Bounds on ⟨1/r₁₂⟩ and ⟨1/r₂⟩ in the lowest P° state of charges −1, −1, +2 with masses 3, 2, ∞

Particles 1, 2 and 3 have charges −1, −1, +2 and masses 3, 2, ∞, and move in continuous space. With ħ = 1,
H = p₁²/6 + p₂²/4 − 2/r₁ − 2/r₂ + 1/r₁₂,
where r₁ and r₂ are measured from particle 3.
The P° sector has L = 1 and odd parity. Enclose ⟨1/r₁₂⟩ and ⟨1/r₂⟩ in the lowest P° state of the exact problem.

Bounds and intervals are rounded outwards (lower ends down, upper ends up). Percentages come from the printed bounds.

Let E(h) be the sector's lowest level for H + hO. The exact state of H is a trial function for it, so E(h) ≤ E(0) + h⟨O⟩, and for h > 0
(E(h) − E(0))/h ≤ ⟨O⟩ ≤ (E(0) − E(−h))/h.
Both sides need lower bounds on E(±h), but only an upper bound on E(0), which Rayleigh–Ritz gives. The lower bounds are Temple's E ≥ ⟨H⟩ − σ²/(ρ − ⟨H⟩), with σ² the variance of Lehmann's optimal function. The number ρ bounds the second level of H ± hO from below. It comes from a comparison atom with a fixed centre, by Bazley's projection, which replaces 1/r₁₂ by the inverse of the matrix of r₁₂ on a few hydrogenic states. If each energy is enclosed to within δ, then for small h the interval's width is about |E″|h + 2δ/h, and the two errors balance at h = √(2δ/|E″|).

O = 1/r₁₂ in the P° state. The functions are
ψ = [w₂P(Ω) + w₁P(Ω − 2)] exp(−6r₁ − 1.7r₂) + [w₂P(Ω − 1) + w₁P(Ω − 2)] exp(−6.9r₁ − 6.9r₂),
where wⱼ = xⱼ + iyⱼ, and each P(n) is any polynomial of degree n in r₁, r₂, r₁₂ (absent for n < 0).
h | ⟨O⟩ at Ω = 2 (16 terms, 0.09 s) | ⟨O⟩ at Ω = 4 (75 terms, 1 s) | ⟨O⟩ at Ω = 5 (131 terms, 5 s)
0.1 | [0.22, 0.72] | [0.476, 0.532] | [0.478, 0.530]
0.03 | [−0.3, 1.2] | [0.489, 0.519] | [0.495, 0.513]
0.01 | [−1.6, 2.6] | [0.480, 0.528] | [0.4995, 0.5087]
0.003 | [−7, 8] | [0.43, 0.58] | [0.496, 0.512]
0.001 | [−21, 22] | [0.29, 0.72] | [0.483, 0.526]
0.0003 | [−69, 70] | [−0.2, 1.3] | [0.43, 0.58]
At h = −0.01, H + hO = (1/6)p₁² + 0.25p₂² − 2/r₁ − 2/r₂ + 0.99/r₁₂. Without the repulsion its second level is 1s3p at −6.4444, and projecting on 8 states gives −6.1176, which rounds down to ρ = −6.118. The last column's entry at h = 0.01 comes from E(−0.01) ≥ −6.2572308, E(0) ≤ −6.2521441 and E(0.01) ≥ −6.2471488, and the others likewise from bounds that aren't shown. The Ritz functions themselves give ⟨O⟩ = 0.5211, 0.5044 and 0.5041, uncertified. Second differences of Ritz values give |E″| ≈ 0.50, so the balance predicts h ≈ 0.029 at Ω = 4 (δ = 2.1e-4) and h ≈ 0.0092 at Ω = 5 (δ = 2.1e-5), and is quoted only where it fits the table.

O = 1/r₂ in the P° state.
h | ⟨O⟩ at Ω = 2 (16 terms, 0.1 s) | ⟨O⟩ at Ω = 4 (75 terms, 2 s) | ⟨O⟩ at Ω = 5 (131 terms, 6 s)
0.1 | [0.24, 0.75] | [0.479, 0.538] | [0.481, 0.535]
0.03 | [−0.2, 1.2] | [0.493, 0.524] | [0.499, 0.517]
0.01 | [−1.6, 2.6] | [0.484, 0.533] | [0.5034, 0.5128]
0.003 | [−7, 8] | [0.43, 0.58] | [0.500, 0.516]
0.001 | [−21, 22] | [0.29, 0.72] | [0.487, 0.530]
0.0003 | [−69, 70] | [−0.2, 1.3] | [0.43, 0.58]
At h = −0.01, H + hO = (1/6)p₁² + 0.25p₂² − 2/r₁ − 2.01/r₂ + 1/r₁₂. Without the repulsion its second level is 1s3p at −6.4489, and projecting on 8 states gives −6.1176, which rounds down to ρ = −6.118. The last column's entry at h = 0.01 comes from E(−0.01) ≥ −6.2572721, E(0) ≤ −6.2521441 and E(0.01) ≥ −6.2471101, and the others likewise from bounds that aren't shown. The Ritz functions themselves give ⟨O⟩ = 0.5249, 0.5083 and 0.5080, uncertified. Second differences of Ritz values give |E″| ≈ 0.52, so the balance predicts h ≈ 0.028 at Ω = 4 (δ = 2.1e-4) and h ≈ 0.0090 at Ω = 5 (δ = 2.1e-5), and is quoted only where it fits the table.

What follows, from the best two ends in each table.
0.4995 ≤ ⟨1/r₁₂⟩ ≤ 0.5087, a width of 1.8% of its midpoint. By Jensen's inequality ⟨r₁₂⟩ ≥ 1.96.
0.5034 ≤ ⟨1/r₂⟩ ≤ 0.5128, a width of 1.9% of its midpoint. By Jensen's inequality ⟨r₂⟩ ≥ 1.95.